Rydberg blockade on a 31-site patch of the triangular lattice, at detuning Δ = −1

31 atoms sit on a triangular grid of spacing 1 (dots are empty):
 .   .   1   2   .   .   .
   .   .   3   .   .   .
 .   4   5   6   7   .   .
   .   8   9  10  11  12
13  14  15  16  17  18  19
  20  21  22  23  24   .
 .   .  25  26  27  28   .
   .   .   .  29   .   .
 .   .   .  30  31   .   .
A radius of 1.3 blockades 64 pairs. No such pair may be doubly excited. In units of half the Rabi frequency, H = −Σ σˣᵢ − Δk on the allowed configurations, where k counts excited atoms and Δ = −1. Bound the lowest energy E₀.

Bounds, including those on Hψ/ψ, ⟨k⟩ and the cliques' levels, are rounded outwards (lower ones down, upper ones up). Widths come from the printed bounds.

Keeping the blockade only inside the cliques {1,2,3}, {4,5,8}, {6,7}, {9,15,16}, {10,11,17}, {12,18,19}, {13,14,20}, {21,22,25}, {23,26,27}, {24,28}, {29,30,31} enlarges the space, which can only lower the energy. Each clique is then a superatom whose drive grows as √size, with lowest level −(−1 + √(1 + 4×3))/2 > −1.303 and −(−1 + √(1 + 4×2))/2 = −1, so E₀ ≥ −9×1.303 − 2×1 = −13.727.

Off-diagonal elements are ≤ 0, so E₀ ≥ min Hψ/ψ for any ψ > 0 (Barta). The N(k) configurations with k excitations leave at most F(k) atoms free to be excited. Take ψ = 0.45ᵏ. Then Hψ/ψ (last column) is lowest for an excited set that leaves the most free:
k | N | such a set | its free atoms | F | −k/0.45 + k − 0.45F ≥
0 | 1 | {} | {1…31} | 31 | −13.95
1 | 31 | {1} | {4…31} | 28 | −13.83
2 | 401 | {1,4} | {6,7,9…31} | 25 | −13.7
3 | 2842 | {1,4,13} | {6,7,9,10,11,12,15…19,21…31} | 22 | −13.57
4 | 12,176 | {1,4,13,19} | {6,7,9,10,11,15,16,17,21…31} | 19 | −13.44
5 | 32,795 | {1,4,6,11,19} | {13,14,15,16,20…31} | 16 | −13.32
6 | 55,881 | {1,4,6,11,13,19} | {15,16,21…31} | 13 | −13.19
7 | 58,934 | {1,4,6,11,13,19,28} | {15,16,21,22,23,25,26,29,30,31} | 10 | −13.06
8 | 36,326 | {1,4,6,11,13,15,19,25} | {23,24,27…31} | 7 | −12.93
9 | 11,645 | {1,4,6,11,15,19,23,25,28} | {13,20,29,30,31} | 5 | −13.25
10 | 1524 | {1,4,6,11,13,15,19,23,25,28} | {29,30,31} | 3 | −13.58
11 | 40 | {1,4,6,11,13,15,19,23,25,28,29} | {} | 0 | −13.45
So this ψ gives E₀ ≥ −13.95. From above, ψ = 0.4ᵏ weights the rows by N×0.16ᵏ, mostly k = 0 (2.5%), k = 1 (12.3%), k = 2 (25.4%), k = 3 (28.8%), k = 4 (19.8%), k = 5 (8.5%) and k = 6 (2.3%). The unrounded weights give ⟨k⟩ ≥ 2.881, so E₀ ≤ −(−1 + 2/0.4)⟨k⟩ ≤ −11.52.

Now let ψ be any function of k. Barta gives E₀ ≥ −13.47 if every ratio r(k) = ψ(k+1)/ψ(k) has F(k)r(k) ≤ 13.47 + k − k/r(k−1). Rounding each down:
  r(0) = 13.47/31 → 0.4345
  r(1) = (13.47 + 1 − 1/0.4345)/28 → 0.4345
  r(2) = (13.47 + 2 − 2/0.4345)/25 → 0.4346
  r(3) = (13.47 + 3 − 3/0.4346)/22 → 0.4348
  r(4) = (13.47 + 4 − 4/0.4348)/19 → 0.4352
  r(5) = (13.47 + 5 − 5/0.4352)/16 → 0.4363
  r(6) = (13.47 + 6 − 6/0.4363)/13 → 0.4398
  r(7) = (13.47 + 7 − 7/0.4398)/10 → 0.4553
  r(8) = (13.47 + 8 − 8/0.4553)/7 → 0.557
  r(9) = (13.47 + 9 − 9/0.557)/5 → 1.2624
  r(10) = (13.47 + 10 − 10/1.2624)/3 → 5.1828
and finally 13.47 + 11 − 11/5.1828 ≈ 22 ≥ 0. This is a tridiagonal eigenproblem with squared off-diagonals (k+1)F(k) = 31, 56, 75, 88, 95, 96, 91, 80, 63, 50, 33. Rayleigh's upper bound replaces F(k) by its mean (k+1)N(k+1)/N(k), giving 31, 2²×401/31 ≈ 51.7, 3²×2842/401 ≈ 63.8, 4²×12176/2842 ≈ 68.5, 5²×32795/12176 ≈ 67.3, 6²×55881/32795 ≈ 61.3, 7²×58934/55881 ≈ 51.7, 8²×36326/58934 ≈ 39.4, 9²×11645/36326 ≈ 26.0, 10²×1524/11645 ≈ 13.1, 11²×40/1524 ≈ 3.18.

Or each excited atom brings its own factor:
atoms | neighbours | factor | true occupation ≈
1, 2, 30, 31 | 1: {2,3} | 0.43 | 0.13
4, 28 | 4: {5,8} | 0.47 | 0.17
13, 19 | 13: {14,20} | 0.47 | 0.15
7, 25 | 7: {6,10,11} | 0.44 | 0.14
12, 20 | 12: {11,18,19} | 0.44 | 0.11
3, 29 | 3: {1,2,5,6} | 0.43 | 0.07
5, 27 | 5: {3,4,6,8,9} | 0.4 | 0.06
6, 26 | 6: {3,5,7,9,10} | 0.47 | 0.08
8, 24 | 8: {4,5,9,14,15} | 0.43 | 0.07
11, 21 | 11: {7,10,12,17,18} | 0.47 | 0.07
14, 18 | 14: {8,13,15,20,21} | 0.4 | 0.06
9, 23 | 9: {5,6,8,10,15,16} | 0.44 | 0.07
10, 22 | 10: {6,7,9,11,16,17} | 0.4 | 0.05
15, 17 | 15: {8,9,14,16,21,22} | 0.44 | 0.07
16 | 16: {9,10,15,17,22,23} | 0.43 | 0.07
Of the 212,596 configurations, none is worse than the first of these three:
  {1,30} excited, {4…28} free: 2 − 2/0.43 − 8×0.47 − 6×0.4 − 8×0.44 − 3×0.43 ≥ −13.622
  {1} excited, {4…31} free: 1 − 1/0.43 − 8×0.47 − 6×0.4 − 8×0.44 − 6×0.43 ≥ −13.586
  none excited, all free: −9×0.43 − 8×0.47 − 6×0.4 − 8×0.44 ≥ −13.550
So E₀ ≥ −13.622, against −13.95 with one factor.

Barta's and Rayleigh's bounds, each optimized separately, with parameters counted after symmetry and widths relative to the 11.6922 that driving provably gains:
  ψ(k), from the two tridiagonal eigenvalues (11 parameters): [−13.4626, −11.5325], 17%
  a factor per excited atom (15 parameters, 0.9 s): [−13.4877, −11.6749], 16%
  × a function of k (25 parameters, 2 s): [−12.6586, −11.6769], 8.4%
  × a factor per free atom (37 parameters, 5 s): [−11.8349, −11.6916], 1.2%
  × pair factors at distance 2 in the blockade graph (82 parameters, 38 s): [−11.7592, −11.6919], 0.58%
  eigenvector (all 212,596 configurations, 1 s): [−11.6923, −11.6922]

Elsewhere ψ(k) gives [−6.68, −6.22] at Δ = −4, [−17.92, −14.92] at Δ = 0, [−31.62, −26.31] at Δ = 2 and [−221.62, −220.16] at Δ = 20. For large Δ the ends approach −11Δ − 33/Δ and −11Δ − 3.18/Δ.